Is there a gap in a weighted Fredkin chain?

Each site of an infinite chain has the states |u⟩, |d⟩, and H = Σhᵢ, where hᵢ acts on 3 consecutive sites as P₁ + P₂, with orthogonal projectors on
P₁: |udu⟩ − 2|uud⟩
P₂: |dud⟩ − 4|udd⟩
Bound Δ, the infimum of the positive spectrum over all finite defects and domain walls between zero-energy states.

All bounds are rounded outwards (lower ones down, upper ones up). The percentage width comes from the printed bounds.

The moves conserve the count N(d). Up to period 3, the repeating patterns on which no term acts are u and d.

Upper bounds. H maps a finite defect in such patterns only to other shapes and positions of it, and any positive level among these is at least Δ (z is the Bloch phase per step, tried at ±1). A search of hundreds of defects for low levels gave these examples:
- …ddd u ddd… only hops, in steps of 1. On it 17H = 17 − 4z − 4z⁻¹. At z = 1 this is 9/17.
- …uuu d uuu… only hops, in steps of 1. On it 5H = 5 − 2z − 2z⁻¹. At z = 1 this is 1/5.
- …ddd uudd uuu… reaches more than 1000 shapes. Keeping 3, 10, 40, 200, 1000 of them, always adding the narrowest neighbour (widths up to 5, 6, 8, 15, 29), and minimizing ⟨H²⟩/⟨H⟩, which ignores zero modes, gives Δ ≤ 0.891, 0.394, 0.0458, 0.017271, 0.0172608.

On 4 sites, h₁+h₂ splits the strings on which it acts into connected classes:
uuud uudu uduu: [[4,−2,0], [−2,5,−2], [0,−2,1]]/5, eigenvalues 0, 3/5, 7/5
uudd udud: [[148,−54], [−54,22]]/85, characteristic polynomial 85x² − 170x + 4, eigenvalues (85 − 9√85)/85, (85 + 9√85)/85
uddu duud dudu: [[80,0,−20], [0,68,−34], [−20,−34,22]]/85, characteristic polynomial x(85x² − 170x + 84), eigenvalues 0, (85 − √85)/85, (85 + √85)/85
uddd dudd ddud: [[16,−4,0], [−4,17,−4], [0,−4,1]]/17, eigenvalues 0, 13/17, 21/17

On 5 sites, h₁+h₂+h₃ has these classes:
uuuud uuudu uuduu uduuu: [[4,−2,0,0], [−2,5,−2,0], [0,−2,5,−2], [0,0,−2,1]]/5, characteristic polynomial x(x − 1)(25x² − 50x + 17), eigenvalues 0, (5 − 2√2)/5, 1, (5 + 2√2)/5
uuudd uudud uuddu uduud ududu: [[148,−54,0,0,0], [−54,90,0,−34,0], [0,0,148,0,−54], [0,−34,0,85,−34], [0,0,−54,−34,39]]/85, eigenvalues 0.0197, 0.536, 1.25, 2.02, …
uuddd ududd uddud duudd dudud: [[148,−54,0,0,0], [−54,102,−20,0,0], [0,−20,85,0,−20], [0,0,0,148,−54], [0,0,−20,−54,27]]/85, eigenvalues 0.0225, 0.680, 1.13, 1.99, …
udduu duuud duudu duduu: [[80,0,0,−20], [0,68,−34,0], [0,−34,85,−34], [−20,0,−34,22]]/85, characteristic polynomial x(x − 1)(425x² − 850x + 352), eigenvalues 0, (85 − √1241)/85, 1, (85 + √1241)/85
udddu duddu dduud ddudu: [[80,−20,0,0], [−20,85,0,−20], [0,0,68,−34], [0,−20,−34,22]]/85, characteristic polynomial x(x − 1)(1445x² − 2890x + 1348), eigenvalues 0, (85 − √485)/85, 1, (85 + √485)/85
udddd duddd ddudd dddud: [[16,−4,0,0], [−4,17,−4,0], [0,−4,17,−4], [0,0,−4,1]]/17, characteristic polynomial x(x − 1)(289x² − 578x + 257), eigenvalues 0, (17 − 4√2)/17, 1, (17 + 4√2)/17

Lower bounds. Let εₘ be the least nonzero level of m consecutive terms with open ends. Terms more than 2 apart commute, so their products are ≥ 0, and ‖h‖ ≤ 1. Squaring the block and adding its translates, as Knabe did, then gives Δ ≥ (mεₘ − 2²)/(m − 2), which no length below makes positive. More flexibly, a semidefinite program makes Σᵢⱼhᵢhⱼ/(m − |i − j|) − γΣhᵢ/m + Y⊗1 − 1⊗Y ≥ 0 on the block, where Y acts on the excited states of m − 1 terms, within each class of strings that they connect. Over all translates Y cancels and only distant products are missing, so H² ≥ γH and Δ ≥ γ.
m | largest matrix | εₘ ≥ | in the class of | unknowns in Y | γ | seconds
3 | 5 | 0.0196 | uuudd | 12 | fails (≈ −0.22) | 0.01
4 | 9 | 0.0186 | uuuudd | 54 | 0.01693 | 0.04
5 | 14 | 0.0176 | uuddduu | 200 | 0.017242 | 0.07
6 | 28 | 0.0174 | uuddduuu | 720 | 0.0172591 | 0.2
7 | 48 | 0.0173 | uuddduuuu | – | not run | 0.02
8 | 90 | 0.0172 | uudddduuuu | – | not run | 0.05
9 | 165 | 0.0172 | uudddduuuuu | – | not run | 0.1

What mattered at m = 6. Each version of that inequality is limited by a worst block state (uncertified), whose products at distance 0, 1, … add up to about the best γ, in units of its energy. With Y = 0 it has 47, 46, 6, 1, <1, ≈0% of its energy on successive terms, whereas Y forces equal shares.
version | % of its energy in the leading parts of h | products by distance | γ
Y = 0 | P₁: 54, P₂: 46 | 1.000, −1.104, −0.086, 0.0001, ≈0, ≈0 | none
no products beyond distance 2 | P₁: 52, P₂: 48 | 1.0000, −0.9620, −0.0210 | 0.01696
full | P₁: 52, P₂: 48 | 1.0000, −0.9626, −0.0203, 0.0001, ≈0, ≈0 | 0.0172591

So 0.0172591 ≤ Δ ≤ 0.0172608, a width of 0.0098% of the upper bound.